Bounds on the spin states of a linear bridge between formally t₂g³ and t₂g⁴ ions

The cluster has eight orbitals and 11 electrons, with model parameters in eV:
- ion A: orbitals xz, yz and xy at ε = −5.8, with xz and yz raised by 0.3; U = 4, J = 0.8
- ligand L: orbitals x and y at ε = −8; U = 4, J = 0.8
- ion B: orbitals xz, yz and xy at ε = −7.9, with xy raised by 0.3; U = 4, J = 0.8
Each atom has Σ εᵢnᵢ + U Σ nᵢ↑nᵢ↓, plus Kanamori's (U − 5J/2)nᵢnⱼ − 2J Sᵢ·Sⱼ + J(c†ᵢ↑c†ᵢ↓cⱼ↓cⱼ↑ + h.c.) for each pair of its orbitals. The hopping −t Σσ (c†ᵢσ cⱼσ + h.c.) has t = 0.7 for A(xz)–L(x), A(yz)–L(y), B(xz)–L(x) and B(yz)–L(y).

E(S) is this finite model's lowest energy with total spin S, measured from −45.7 eV, the rounded minimum without hopping. Which spin is lowest, and how much of the Hilbert space does a proof need?

Bounds are rounded outwards (lower ones down, upper ones up, after a tiny safety margin that can shift even round values). Unless stated otherwise, differences and percentages come from the printed numbers.

Write n(s) for an atom with n electrons and spin s. The atomic multiplets used below are
- A: 3(3/2) at −12; 3(1/2) at −9.6 and −8; 4(1) at −8.7
- L: 2(1) at −14.4; 2(0) at −12.8 and −11.2; 3(1/2) at −16; 4(0) at −16
- B: 3(3/2) at −18.6; 3(1/2) at −16.2 and −14.6; 4(1) at −17.7; 4(0) at −16.1; 5(1/2) at −15.2

Sort the states of spin S into classes by the multiplet on each atom. If a state's parts have lengths xₖ, then ⟨H⟩ ≥ Σ fₖxₖ² − 2Σ τₖₗxₖxₗ, where fₖ is class k's atomic energy and τₖₗ, for l < k, is the norm of the hopping between two classes. So this comparison matrix's lowest eigenvalue bounds E(S) from below. H also conserves the parity of the electron count in each of {A(xz), L(x), B(xz)}, {A(yz), L(y), B(yz)}, A(xy) and B(xy), so each parity sector can have its own matrix, and E(S) is at least the least of their bounds. Numerically a lowest state lies in (odd, even, odd, odd) for S = 1/2 and (even, odd, odd, odd) for S = 3/2 and 5/2. There the matrix has 37 classes for S = 1/2, 28 classes for S = 3/2 and seven classes for S = 5/2, of which the table lists the main ones.

class | A L B | f | τ to earlier rows, S = 1/2 | τ to earlier rows, S = 3/2 | τ to earlier rows, S = 5/2 | x² at the bound, S = 1/2 | true weight
1 | 3(3/2) 4(0) 4(1) | 0 | – | – | – | 0.721 | 0.859
2 | 3(3/2) 4(0) 4(0) | 1.6 | no such state | – | no such state | – | –
3 | 3(1/2) 4(0) 4(1) | 2.4 | – | – | no such state | 0.018 | 0.00002
4 | 4(1) 4(0) 3(3/2) | 2.4 | – | – | – | 0.017 | 0.0003
5 | 3(3/2) 3(1/2) 5(1/2) | 2.5 | 0.700 to 1 | 0.700 to 1, 0.700 to 2 | 0.700 to 1 | 0.055 | 0.061
6 | 4(1) 3(1/2) 4(1) | 3.3 | 0.990 to 1, 0.857 to 3, 0.990 to 4 | 0.990 to 1, 0.857 to 3, 0.990 to 4 | 0.990 to 1, 0.990 to 4 | 0.148 | 0.072
7 | 3(1/2) 4(0) 4(1) | 4 | 0.857 to 6 | 0.857 to 6 | no such state | 0.007 | <10⁻⁵
8 | 4(1) 4(0) 3(1/2) | 4.8 | 0.857 to 6 | 0.857 to 6 | no such state | 0.005 | 0.001
9 | 3(1/2) 3(1/2) 5(1/2) | 4.9 | 0.700 to 3 | 0.700 to 3 | no such state | 0.003 | 0.0001
10 | 4(1) 3(1/2) 4(0) | 4.9 | 0.857 to 8 | 0.990 to 2, 0.857 to 8 | no such state | 0.002 | 0.00009
11 | 4(1) 4(0) 3(1/2) | 6.4 | 0.857 to 6, 0.495 to 10 | 0.857 to 6, 0.495 to 10 | no such state | 0.003 | 0.0003
12 | 4(1) 2(1) 5(1/2) | 7.4 | 0.404 to 5, 0.990 to 6, 0.926 to 9, 0.857 to 10 | 0.700 to 5, 0.990 to 6, 0.756 to 9, 0.857 to 10 | 0.700 to 5, 0.990 to 6 | 0.005 | 0.0006
13 | 4(1) 2(0) 5(1/2) | 9 | 0.808 to 5, 0.857 to 6, 0.700 to 9, 0.495 to 10 | 0.808 to 5, 0.857 to 6, 0.700 to 9, 0.495 to 10 | no such state | 0.004 | 0.002
14 | 4(1) 2(0) 5(1/2) | 10.6 | 0.572 to 5, 0.857 to 6, 0.535 to 9, 0.495 to 10 | 0.572 to 5, 0.857 to 6, 0.535 to 9, 0.495 to 10 | no such state | 0.002 | 0.0005
the rest | … | … | … | … | … | 0.010 | 0.003

With their entries unrounded, the whole matrices' lowest eigenvalues are at least −0.6422, −0.6694 and −0.4859. Next, keep all states below a cut in f. Alone they give an upper bound. Keeping their coupling to the rest, whose own block is replaced by floors from its comparison matrix, gives a lower bound. For S = 1/2 the cuts keep 3, 27, 256, 594 and 874 of 1008 states. The last row is a verified diagonalization, and the others took 6.8 s in all.

method | E(1/2) | E(3/2) | E(5/2)
classes by charge alone | ≥ −0.9718 | ≥ −0.9274 | ≥ −0.6665
classes by multiplet | ≥ −0.6422 | ≥ −0.6694 | ≥ −0.4859
classes by multiplet and parity | ≥ −0.6422 | ≥ −0.6694 | ≥ −0.4859
cut at 1 eV | [−0.643, 0.001] | [−0.670, 0.001] | [−0.486, 0.001]
cut at 3 eV | [−0.643, −0.182] | [−0.634, −0.182] | [−0.486, −0.182]
cut at 6 eV | [−0.5050, −0.4420] | [−0.4852, −0.4397] | [−0.4544, −0.4359]
cut at 10 eV | [−0.4738, −0.4675] | [−0.4668, −0.4627] | [−0.4544, −0.4543]
cut at 16 eV | [−0.4737, −0.4733] | [−0.4667, −0.4664] | [−0.4544, −0.4543]
all states | [−0.47367, −0.47366] | [−0.46666, −0.46665] | [−0.45436, −0.45435]

For S = 1/2 the multiplet bound in the sector shown misses the last row's upper end by 0.16854 eV, or 36% of |E(1/2)|, which measures the gain from hopping. Making the true state's couplings between classes all negative accounts for 0.2% of the unrounded slack; that part is interference around loops of classes. The ground state is a doublet, and the quartet is 7.00 to 7.02 meV higher. Given its upper bound, the rows down to the cut at 10 eV already exclude the other spins shown. Comparing the bounds by multiplet and parity with each other would wrongly favour S = 3/2. Successive intervals from S = 1/2 are in the ratio 1 : 1.75, where a Heisenberg coupling gives 1 : 5/3 and pure double exchange gives equal ones.

With every hopping scaled, the bound by multiplet and parity and a numerical eigenvector give these brackets.

factor | E(1/2) | E(3/2) | E(5/2) | width/|E(1/2)|
0.25 | [−0.03128, −0.03072] | [−0.03142, −0.03068] | [−0.03080, −0.03062] | 1.8%
0.5 | [−0.1312, −0.1218] | [−0.134, −0.121] | [−0.1230, −0.1203] | 7.7%
1.5 | [−1.826, −1.087] | [−1.849, −1.024] | [−1.062, −0.950] | 68%
2 | [−3.548, −2.041] | [−3.467, −1.887] | [−1.801, −1.646] | 74%